Lower bounds from smaller clusters, for charges (+2, +2, −1, −2) of masses (3, 3, 3, 1) in a plane

Four point charges move in a continuous plane, with H = Σ pᵢ²/2mᵢ + Σᵢ<ⱼ qᵢqⱼ/rᵢⱼ and ħ = 1. Particles 1 to 4 have charges +2, +2, −1, −2 and masses 3, 3, 3, 1. E is the bottom of the spectrum, at zero total momentum, with identical particles symmetric in space. Labels such as 13 name groups of particles. Bound E by splitting H.

Bounds are rounded outwards (lower ones down, upper ones up). Gaps, and percentages of them, come from the printed numbers.

If H is split into pieces, E is at least the sum of their ground energies. An attraction −g/r with kinetic energy νk²/2, where the momentum k is conjugate to the separation, has the ground energy −2g²/ν. An isolated pair has ν = 1/mᵢ + 1/mⱼ:
attracting pairs | g | ν | energy alone
13, 23 | 2 | 2/3 | −12
14, 24 | 4 | 4/3 | −24

Drop the repulsions (12, 34) and divide each particle's kinetic energy equally among its attractions. Rounded down, the pairs get ν₁₃ = ν₂₃ = 1/3; ν₁₄ = ν₂₄ = 2/3, so E ≥ −2[2 × 4/(1/3) + 2 × 16/(2/3)] = −144.00. Tuning the shares was found to gain under 1%.

At zero total momentum p₁ can be eliminated, and any combination Σcₙpₙ with cⱼ − cᵢ = 1 (and c₁ = 0) is conjugate to the separation of i and j. A semidefinite program picks
k₁₃ = 0.531p₂ + p₃ + 0.35p₄, ν₁₃ = 0.453
k₁₄ = 0.459p₂ + 0.302p₃ + p₄, ν₁₄ = 0.975
k₂₃ = −0.531p₂ + 0.469p₃ − 0.181p₄, ν₂₃ = 0.453
k₂₄ = −0.459p₂ − 0.156p₃ + 0.541p₄, ν₂₄ = 0.975
To three decimals, Σνk² is 0.666p₂² + 0.665p₃² + 1.331p₄² + 0.665p₂·p₃ + 0.666p₂·p₄ + 0.665p₃·p₄, and twice the kinetic energy is 0.667p₂² + 0.667p₃² + 1.333p₄² + 0.667p₂·p₃ + 0.667p₂·p₄ + 0.667p₃·p₄. Unrounded, the latter minus the former is positive semidefinite. So E ≥ −2[2 × 4/0.453 + 2 × 16/0.975] ≥ −100.97.

A triple can also keep part of a repulsion. Each takes a positive part of the kinetic form, which fixes its three ν (rounded here, with their shares of the isolated values; the rest of each is spent in triples that lack that pair). Its energy is at least inf (hφ)/φ for its Hamiltonian h and any φ > 0 (Barta). Here log φ is a polynomial of 255 terms in compactified distances, and Bernstein expansions verify the infimum. With optimized shares:
134 (and likewise 234): potential −0.9/r₁₃ − 1/r₁₄ + 1/r₃₄, with ν₁₃ = 0.2691 (40%), ν₁₄ = 0.3077 (23%), ν₃₄ = 0.0674 (5.1%). Its pair 14 alone would have −6.500, and the triple is above −7.365.
123: potential −1.1/r₁₃ − 1.1/r₂₃ + 1.12/r₁₂, with ν₁₃ = 0.3420 (51%), ν₂₃ = 0.3420 (51%), ν₁₂ = 0.0619 (9.3%). Its pair 13 alone would have −7.076, and the triple is above −8.562.
124: potential −3/r₁₄ − 3/r₂₄ + 2.88/r₁₂, with ν₁₄ = 0.9880 (74%), ν₂₄ = 0.9880 (74%), ν₁₂ = 0.1541 (23%). Its pair 14 alone would have −18.22, and the triple is above −22.999.
So E ≥ −2 × 7.365 − 8.562 − 22.999 ≥ −46.30.

From above, 200 correlated Gaussians give E ≤ −40.20, in ball arithmetic. Relative to that energy:
pieces | E ≥ | gap | seconds
pairs, equal shares | −144.00 | 258% | –
pairs, mixed momenta | −100.97 | 151% | 0.03
triples | −46.30 | 15% | 170
Thus −46.30 ≤ E ≤ −40.20, from the row for triples. Triples close 90% of the gap that pairs leave.

The rest is uncertified. The triples' own trial energies add up to −45.87, so up to about 7.0% of their gap comes from bounding them, and the rest from the splitting. With the repulsions dropped, the best triples would give about −96.1. In the Gaussian state the repulsion is 19.4 (12) and 11.3 (34), or 51% of the pairs' gap of 60.77. Each triple's mean in that state exceeds its bound. The last column is the loss, relative to |E|, of the best splitting without that triple and its copies.
triple | mean | excess, over all copies | loss without it
134 (×2) | −5.562 | 3.606 | 28%
123 | −7.619 | 0.943 | 4.7%
124 | −21.464 | 1.535 | 48%

The relaxations' optimal ⟨1/r⟩, beside the Gaussian state's:
pairs | coupling | pairs' optimum | triples' optimum | Gaussians
12 | +4 | dropped | 4.5 | 4.85
13, 23 | −2 | 17.7 | 10 | 8.94
14, 24 | −4 | 16.4 | 9.8 | 9.41
34 | +2 | dropped | 4.3 | 5.63